Six quantum particles joined as a network of 8 bonds: bounds from springs

Six distinguishable particles of mass 1, except that number 5 has mass 2, move in the three-dimensional continuum at zero total momentum. They are bonded along 12, 13, 15, 24, 26, 34, 36, 46, and H = Σpᵢ²/2mᵢ + Σ_bonds v(r), with ħ = 1. Bound the ground-state energy E for v = √r and v = r⁴.

Bounds are rounded outwards (lower ones down, upper ones up), and the constants in their formulas in the safe direction; error margins can move even an exact value by one in its last digit. Percentages come from the printed numbers.

If the kinetic energy is at least Σap², with each p conjugate to its bond, then E is at least the sum of the lowest levels e(a) of ap² + v. The naive split divides each particle's 1/2m equally among its bonds. Any springs kr²/2 on the bonds give a split that wastes nothing: if their ground state has ⟨r²⟩ = (3/2)D on a bond, then a = kD²/2 and p = Σₗ⟨rₗ·r⟩pₗ/⟨r²⟩ (optimized Hall–Post). In the tables D, a and e are rounded down in turn, and sums count each bond of a row. For k = 1 the normal modes' z = ω² solve (z − 3)(z − 4)(2z³ − 17z² + 37z − 14) = 0, and are 0.477, 2.82, 3, 4, 5.20, so Σω = ΣD ≈ 8.38.
bonds | naive a | D | a
12, 13 | 1/6 + 1/6 = 1/3 | 1.086445 | 0.590181
15 | 1/6 + 1/4 = 5/12 | 1.099027 | 0.603930
24, 26, 34, 36 | 1/6 + 1/6 = 1/3 | 1.027781 | 0.528166
46 | 1/6 + 1/6 = 1/3 | 0.999999 | 0.499999

For v = √r, scaling gives e(a) ≥ 1.83339 a^(1/5). The best springs obey k ∝ 1/D^(3/4), solved by iteration (0.05 s) and rounded.
bond | naive e | e at k = 1 | tuned k | D | a | e
12 (×2) | 1.471 | 1.649878 | 0.92 | 1.12735 | 0.58462 | 1.646757
15 | 1.538 | 1.657494 | 0.9 | 1.15700 | 0.60239 | 1.656648
24 (×4) | 1.471 | 1.613648 | 0.97 | 1.04453 | 0.52915 | 1.614249
46 | 1.471 | 1.596058 | 1 | 1.00758 | 0.50760 | 1.600881
Summing over bonds gives E ≥ 11.835 (naive), 13.007900 (k = 1) and 13.008039 (tuned k). Parabolas α + 0.202 kr²/2 that touch v lie above it, so envelope theory gives Σα + (3/2)Σω ≤ 8.252 + 12.264 × √0.202, and E ≤ 13.764. A Gaussian with variances sD has ⟨H⟩ ≤ 3.0660/s + 10.044 s^(1/4), so E ≤ 13.067 at s = 1.17. Write it as exp(−ρ²/4s). Any function of this hyperradius ρ sees at most −0.81760∇² + 5.1686 √ρ in 15 dimensions, the operator that reproduces those terms, so E ≤ 13.053. A sum of 50 Gaussians reaches 13.030 (15 s).
Thus 13.008039 ≤ E ≤ 13.030. Relative to the best upper bound, the three splits fall short by 9.2%, 0.17% and 0.17%, and the envelope misses by 5.6%. Tuning the springs closes under 1% of the gap left at k = 1.

For v = r⁴, scaling gives e(a) ≥ 3.79967 a^(2/3). The best springs obey k ∝ D, solved by iteration (0.06 s) and rounded.
bond | naive e | e at k = 1 | tuned k | D | a | e
12 (×2) | 1.826 | 2.67343 | 0.99 | 1.094988 | 0.593504 | 2.68345
15 | 2.119 | 2.71479 | 1 | 1.099681 | 0.604649 | 2.71694
24 (×4) | 1.826 | 2.48271 | 0.96 | 1.048575 | 0.527764 | 2.48145
46 | 1.826 | 2.39363 | 0.94 | 1.025978 | 0.494736 | 2.37681
Summing over bonds gives E ≥ 14.901 (naive), 20.38612 (k = 1) and 20.38645 (tuned k). Parabolas α + 3.51 kr²/2 that touch v lie below it, so envelope theory gives Σα + (3/2)Σω ≥ −5.799 + 12.388 × √3.51, and E ≥ 17.409. A Gaussian with variances sD has ⟨H⟩ ≤ 3.0971/s + 135.87 s², so E ≤ 20.644 at s = 0.225. Functions of its hyperradius see at most −0.82590∇² + 0.53283 ρ⁴ in 15 dimensions, so E ≤ 20.564. A sum of 50 Gaussians reaches 20.465 (2.1 s).
Thus 20.38645 ≤ E ≤ 20.465. Relative to the best upper bound, the three splits fall short by 27%, 0.39% and 0.38%, and the envelope misses by 15%. Tuning the springs closes under 1% of the gap left at k = 1.